A spin glass with unequal bonds on the two-leg ladder, repeating every 24 sites

The infinite two-leg ladder consists of the integer points (x, y) with y = 0 or 1, with metric R² = x² + y². Spins σ = ±1 have H = −Σ J σσ′, with bonds on the pairs at R² = 1. The couplings have period (12,0). A cell's sites are a (0,0), b (1,0), c (2,0), d (3,0), e (4,0), f (5,0), g (6,0), h (7,0), i (8,0), j (9,0), k (10,0), l (11,0), m (0,1), n (1,1), o (2,1), p (3,1), q (4,1), r (5,1), s (6,1), t (7,1), u (8,1), v (9,1), w (10,1), x (11,1). Two letters name a bond, which may cross into the next cell. Unless listed, J = 1.

Sample 1: J = −1 on ef, gs, iu, jk, qr, tu; J = −2 on cd, de, lx, wx; J = 2 on al, am, bc, ht, no, op, uv; J = −3 on pq; J = 3 on fg, fr, mn, rs.
Sample 2: J = −1 on bc, gh, jk, kw, mx, op, rs, st, wx; J = −2 on mn, no; J = 2 on bn, co, hi, ht, uv, vw; J = 3 on de, fr, gs, jv, pq.
Sample 3: J = −1 on eq, gs, jv, st; J = −2 on ef, iu, mn; J = 2 on bc, gh, kl, no; J = −3 on lx, op; J = 3 on ij, pq, uv.
Sample 4: J = −1 on uv; J = −2 on ef, op, st, tu; J = 2 on al, bc, bn, ht, jv, mx; J = −3 on gh; J = 3 on ab, dp, gs, ij, iu, kl, kw, lx, no.

Bound each sample's ground-state energy per cell, E₀, over all configurations of the infinite lattice.

Per cell, E = −S + 2W, where S is the sum of the strengths |J|, and W is that sum over the broken (positive) terms. A loop with a negative product of J is frustrated: it must break a bond. If such loops are weighted so that those through each term add to at most its strength, their total weight is at most W. Those tried here repeat no letter, and loops must close in the infinite lattice.

Sample 1 has S = 57. Its shortest candidates have 4 terms (alxm, cdpo, fgsr, ghts, ijvu, jkwv), and the best weights give W ≥ 4. Breaking co, gs, jv, mx in every cell would pay for these, but gives bcdpon no break. Allowing up to 6 terms (14 candidates) gives 5.
The certificate puts weight 1 on alxm, fgsr, ijvu, bcdpon, cdeqpo. So E₀ ≥ −57 + 2·5 = −47.
Setting σ = +1 only on d, f, g, h, i, j, p, r, s, t, x breaks gs, jv, mx, op, so W = 5 and E₀ = −47. The shortest loops proved 80% of W.

Sample 2 has S = 54. Its shortest candidates have 4 terms (abnm, alxm, cdpo, fgsr), and the best weights give W ≥ 3.
The certificate puts weight 1 on alxm, cdpo, fgsr. So E₀ ≥ −54 + 2·3 = −48.
Setting σ = +1 only on c, h, i, j, m, o, t, u, v, w breaks am, cd, rs, so W = 3 and E₀ = −48.

Sample 3 has S = 53. Its shortest candidates have 4 terms (abnm, alxm, cdpo, deqp, fgsr, hiut, jkwv, klxw), and the best weights give W ≥ 5.
The certificate puts weight 1 on abnm, cdpo, fgsr, hiut, jkwv. So E₀ ≥ −53 + 2·5 = −43.
Setting σ = −1 only on f, g, h, m, p, q, r, t, u, v, w, x breaks am, dp, hi, kw, rs, so W = 5 and E₀ = −43. A ground state can break terms with spare strength only at zero density, and here these are al, bc, de, ef, eq, gh, ij, iu, kl, lx, mn, mx, no, op, pq, qr, st, uv, wx.

Sample 4 has S = 66. Its shortest candidates have 4 terms (cdpo, efrq, hiut, ijvu), and the best weights give W ≥ 4.
The certificate puts weight 1 on cdpo, efrq, hiut, ijvu. So E₀ ≥ −66 + 2·4 = −58.
Setting σ = +1 only on d, e, h, p, q, t breaks cd, hi, qr, uv, so W = 4 and E₀ = −58.

All this took 0.1 s, with the cell's loops already listed.